Proving Temple's hypothesis for ¹A₁, ³A₁ and ³B₂ in He₂H₂⁴⁺ (centred triangle, R = 1.5 bohr)

Two electrons move in the continuum around fixed nuclei: He(2), H(1) and H(2) form an equilateral triangle, at a distance R from He(1) at its centre, where R = 1.5. In atomic units Ĥ = h₁ + h₂ + 1/r₁₂, with h = −∇²/2 − 2/r_He(1) − 2/r_He(2) − 1/r_H(1) − 1/r_H(2). Energies omit the nuclear repulsion, 2·2/1.5 + 4/1.5 + 1/2.598 + 2·2/2.598 ≈ 7.258. The point group is C2v, with He(1) at (0, 0, −0.25), He(2) at (0, 0, 1.25), H(1) at (0, 1.30, −1.00) and H(2) at (0, −1.30, −1.00). In each of the sectors ¹A₁ (totally symmetric), ³A₁ and ³B₂ (transforming like y), the levels are E₀ ≤ E₁ ≤ …, with each multiplet counted once. How much repulsion must a bound on E₁ keep for Temple's inequality to bound E₀?

Bounds are rounded outwards (lower ones and ρ down, upper ones up). Gaps and widths come from the printed numbers, and the gaps are rounded up.

For a normalized ψ of K symmetrized correlated Gaussians, λ = ⟨Ĥ⟩ is an upper bound and r = (Ĥ − λ)ψ is the residual. If λ < ρ ≤ E₁, then (Ĥ − E₀)(Ĥ − ρ) ≥ 0, which gives Temple's E₀ ≥ λ − ‖r‖²/(ρ − λ). Even with half its kinetic energy, h is certified to stay above −7.2. So with T the electrons' kinetic energy and any s > 0, Ĥ + c ≥ (T + s)/2 for c = 14.4 + s/2. Dividing the product by Ĥ + c discounts the residual's short wavelengths, and gives the weighted bound E₀ ≥ λ − μ(ρ + c)/(ρ − λ) for a certified μ ≥ 2⟨r|(T + s)⁻¹|r⟩. Both norms are rounded up far enough to cover the rounding of λ.

The states of h below −0.93 are counted by the eigenvalues above 1 of its Birman–Schwinger kernel. Expanding that in 2024 Sturmians, with a bound on the rest, shows that eigenvalue number 28 is at most 0.977, so there are only 27: 12×a₁ + 6×b₂ + 6×b₁ + 3×a₂. Gaussian orbitals |i⟩ approximate those, and 3×b₂ + 3×b₁ + 6×a₁ + a₂ more, marked °, allow for correlation. Bounds on their residuals prove h ≥ Σ eᵢ|i⟩⟨i| − 0.93(1 − P), where P projects on all 40. These are the main ones used below, with their radius about the centre of charge, their mean inverse distance from each kind of centre (which shows where they sit) and their e:

orbital | √⟨r²⟩ | ⟨1/r_He(1)⟩ | ⟨1/r_He(2)⟩ | ⟨1/r_H(1)⟩ | e
1a₁ | 0.922 | 1.80 | 0.96 | 0.61 | −4.773
2a₁ | 1.37 | 1.01 | 1.78 | 0.49 | −3.823
1b₂ | 1.64 | 0.77 | 0.51 | 0.82 | −2.830
3a₁ | 1.91 | 0.88 | 0.48 | 0.79 | −2.507
2b₂ | 2.1 | 0.56 | 0.64 | 0.56 | −1.996
4a₁ | 2.0 | 0.66 | 0.65 | 0.51 | −1.987
5a₁ | 2.6 | 0.48 | 0.57 | 0.43 | −1.715
6a₁ | 2.6 | 0.51 | 0.51 | 0.40 | −1.633
3b₂ | 3.1 | 0.47 | 0.37 | 0.42 | −1.458
7a₁ | 3.4 | 0.44 | 0.33 | 0.41 | −1.325
4b₂ | 3.0 | 0.39 | 0.43 | 0.41 | −1.206
5b₂ | 3.9 | 0.32 | 0.33 | 0.34 | −1.089
7b₂° | 2.2 | 1.03 | 0.50 | 0.72 | −0.796
13a₁° | 2.7 | 0.98 | 0.65 | 0.63 | −0.650
9b₂° | 2.9 | 0.57 | 0.73 | 0.52 | −0.423
18a₁° | 2.7 | 0.84 | 1.32 | 0.44 | −0.203

Without repulsion a configuration has its bare energy, the sum of its e. A state with an electron outside P is only known to lie above −4.773 − 0.93 = −5.703, a ceiling on every bound from these orbitals. Bazley's projection restores part of the repulsion: by Cauchy–Schwarz, 1/r₁₂ is at least the operator that is (Q r₁₂ Q)⁻¹ on a set Q of configurations and 0 elsewhere, so that replacement lowers every level. A bound is set either by an eigenvalue of the matrix inside Q or by something left outside. Q starts from the lowest two configurations. Each later step adds the lowest one outside if that holds the bound down, and otherwise the one that gains most at that step. The first few give a certificate: with their bare energies D on a diagonal and a rounded matrix M ≥ Q r₁₂ Q, completing squares in D + M⁻¹ − x leaves as many negative ones as there are eigenvalues below x. That is done with the exact M⁻¹ and shown rounded, without terms under 0.0005, and rounding M and x can leave it a little below the table's row for the same configurations. The conclusions use each table's last row, and not these short certificates. Each table also shows how far below λ the two bounds on E₀ fall with that ρ, rounded up.

¹A₁ has 18·19/2 (a₁⊗a₁) + 9·10/2 (b₂⊗b₂) + 9·10/2 (b₁⊗b₁) + 4·5/2 (a₂⊗a₂) = 271 configurations. With K = 256 (100 s), λ = −8.5266024, ‖r‖² = 0.109, s = 2, c = 15.4 and μ = 7.17×10⁻⁶.

added to Q | its bare energy | ρ set by | ρ | ρ − λ | Temple gap | weighted gap
nothing |  | 1a₁ 2a₁ | −8.596 | −0.0693976 | no bound | no bound
(1a₁)² | −4.773 − 4.773 = −9.546 | 1a₁ 2a₁ | −8.596 | −0.0693976 | no bound | no bound
1a₁ 2a₁ | −4.773 − 3.823 = −8.596 | Q's matrix | −7.736 | 0.7906024 | 0.138 | 0.0000696
1a₁ 6a₁ | −4.773 − 1.633 = −6.406 | Q's matrix | −7.726 | 0.8006024 | 0.137 | 0.0000688
1a₁ 5a₁ | −4.773 − 1.715 = −6.488 | Q's matrix | −7.718 | 0.8086024 | 0.135 | 0.0000682
1a₁ 18a₁° | −4.773 − 0.203 = −4.976 | Q's matrix | −7.709 | 0.8176024 | 0.134 | 0.0000675
2a₁ 4a₁ | −3.823 − 1.987 = −5.810 | Q's matrix | −7.701 | 0.8256024 | 0.133 | 0.0000669
all 271 |  | Q's matrix | −7.621 | 0.9056024 | 0.121 | 0.0000616

In this order it takes two configurations to lift ρ above λ. For the first three, with x = −7.727:

rows of M | rows of M⁻¹, to four decimals | diagonal of D + M⁻¹ − x
1.174  −0.171  0.003 | 0.8699  0.1246  0.0097 | −0.9491
−0.171  1.211  −0.221 | 0.1246  0.8567  0.0734 | −0.0123
0.003  −0.221  2.576 | 0.0097  0.0734  0.3945 | 1.7155

The quadratic form is about 1.715(v₃ + 0.006v₁ + 0.043v₂)² − 0.949(v₁ − 0.131v₂)² + 0.0009v₂². Outside Q nothing is below (2a₁)² at −7.646, so E₁ ≥ −7.727, against the table's −7.726.

³A₁ has 18·17/2 (a₁⊗a₁) + 9·8/2 (b₂⊗b₂) + 9·8/2 (b₁⊗b₁) + 4·3/2 (a₂⊗a₂) = 231 configurations. With K = 256 (100 s), λ = −7.9629931, ‖r‖² = 0.0911, s = 2, c = 15.4 and μ = 6.49×10⁻⁶.

added to Q | its bare energy | ρ set by | ρ | ρ − λ | Temple gap | weighted gap
nothing |  | 1a₁ 3a₁ | −7.280 | 0.6829931 | 0.134 | 0.0000772
1a₁ 2a₁ | −4.773 − 3.823 = −8.596 | 1a₁ 3a₁ | −7.280 | 0.6829931 | 0.134 | 0.0000772
1a₁ 3a₁ | −4.773 − 2.507 = −7.280 | Q's matrix | −6.785 | 1.1779931 | 0.0774 | 0.0000475
1a₁ 7a₁ | −4.773 − 1.325 = −6.098 | Q's matrix | −6.777 | 1.1859931 | 0.0769 | 0.0000472
1a₁ 13a₁° | −4.773 − 0.650 = −5.423 | Q's matrix | −6.769 | 1.1939931 | 0.0763 | 0.0000470
2a₁ 3a₁ | −3.823 − 2.507 = −6.330 | Q's matrix | −6.765 | 1.1979931 | 0.0761 | 0.0000468
1b₂ 7b₂° | −2.830 − 0.796 = −3.626 | Q's matrix | −6.764 | 1.1989931 | 0.0760 | 0.0000468
all 231 |  | Q's matrix | −6.743 | 1.2199931 | 0.0747 | 0.0000461

Dropping the repulsion already gives ρ > λ. For the first three, with x = −6.777:

rows of M | rows of M⁻¹, to four decimals | diagonal of D + M⁻¹ − x
1.761  −0.078  −0.013 | 0.5689  0.0229  0.0050 | −1.2501
−0.078  2.025  −0.411 | 0.0229  0.5073  0.0621 | 0.0043
−0.013  −0.411  3.363 | 0.0050  0.0621  0.3050 | 0.9840

The quadratic form is about −1.250(v₁ − 0.018v₂ − 0.004v₃)² + 0.984(v₃ + 0.063v₂)² + 0.0008v₂². Outside Q nothing is below 1a₁ 4a₁ at −6.760, so E₁ ≥ −6.777.

³B₂ has 18·9 (a₁⊗b₂) + 9·4 (b₁⊗a₂) = 198 configurations. With K = 256 (98 s), λ = −7.006350, ‖r‖² = 0.0909, s = 5, c = 16.9 and μ = 1.33×10⁻⁵.

added to Q | its bare energy | ρ set by | ρ | ρ − λ | Temple gap | weighted gap
nothing |  | 1a₁ 2b₂ | −6.769 | 0.237350 | 0.383 | 0.000568
1a₁ 1b₂ | −4.773 − 2.830 = −7.603 | 1a₁ 2b₂ | −6.769 | 0.237350 | 0.383 | 0.000568
1a₁ 2b₂ | −4.773 − 1.996 = −6.769 | 2a₁ 1b₂ | −6.653 | 0.353350 | 0.258 | 0.000386
2a₁ 1b₂ | −3.823 − 2.830 = −6.653 | Q's matrix | −6.299 | 0.707350 | 0.129 | 0.000200
1a₁ 5b₂ | −4.773 − 1.089 = −5.862 | Q's matrix | −6.292 | 0.714350 | 0.128 | 0.000198
1a₁ 9b₂° | −4.773 − 0.423 = −5.196 | Q's matrix | −6.285 | 0.721350 | 0.127 | 0.000196
2a₁ 4b₂ | −3.823 − 1.206 = −5.029 | Q's matrix | −6.282 | 0.724350 | 0.126 | 0.000195
all 198 |  | Q's matrix | −6.263 | 0.743350 | 0.123 | 0.000191

Dropping the repulsion already gives ρ > λ. For the first three, with x = −6.3:

rows of M | rows of M⁻¹, to four decimals | diagonal of D + M⁻¹ − x
1.876  −0.081  −0.192 | 0.5386  0.0178  0.0467 | −0.7644
−0.081  2.115  0.127 | 0.0178  0.4751  −0.0263 | 0.0061
−0.192  0.127  2.164 | 0.0467  −0.0263  0.4678 | 0.1148

The quadratic form is about −0.764(v₁ − 0.023v₂ − 0.061v₃)² + 0.118(v₃ − 0.214v₂)² + 0.0011v₂². Outside Q nothing is below 1a₁ 3b₂ at −6.231, so E₁ ≥ −6.3, against the table's −6.299.

Below, E₀ is enclosed by λ and the smallest gap. Separate Ritz calculations bound E₁ from above. The width of E₀'s enclosure is given relative to the ionization energy (the ion's ground energy, from a separate trial function, less this level's upper bound: −4.767 + 8.526 = 3.759 for ¹A₁, −4.767 + 7.962 = 3.195 for ³A₁, −4.767 + 7.006 = 2.239 for ³B₂).

sector | leading configurations of E₀ → E₁ (uncertified) | E₀ | width | E₁ | E₁ − E₀
¹A₁ | (1a₁)² (93%) → 1a₁ 2a₁ (89%) | [−8.5266640, −8.5266024] | 0.0016% | [−7.621, −7.556] | [0.905, 0.971]
³A₁ | 1a₁ 2a₁ (99%) → 1a₁ 3a₁ (97%) | [−7.9630392, −7.9629931] | 0.0014% | [−6.743, −6.724] | [1.219, 1.240]
³B₂ | 1a₁ 1b₂ (98%) → 1a₁ 2b₂ (91%) | [−7.006541, −7.006350] | 0.0085% | [−6.263, −6.245] | [0.743, 0.762]

The second Ritz value of ψ's Gaussians, −6.718 in ³A₁ and −6.237 in ³B₂, is above E₁ and would be a false ρ. The lowest triplet is ³A₁, as the same methods give ³B₂ ≥ −7.006541, ³B₁ ≥ −6.653 and ³A₂ ≥ −5.950.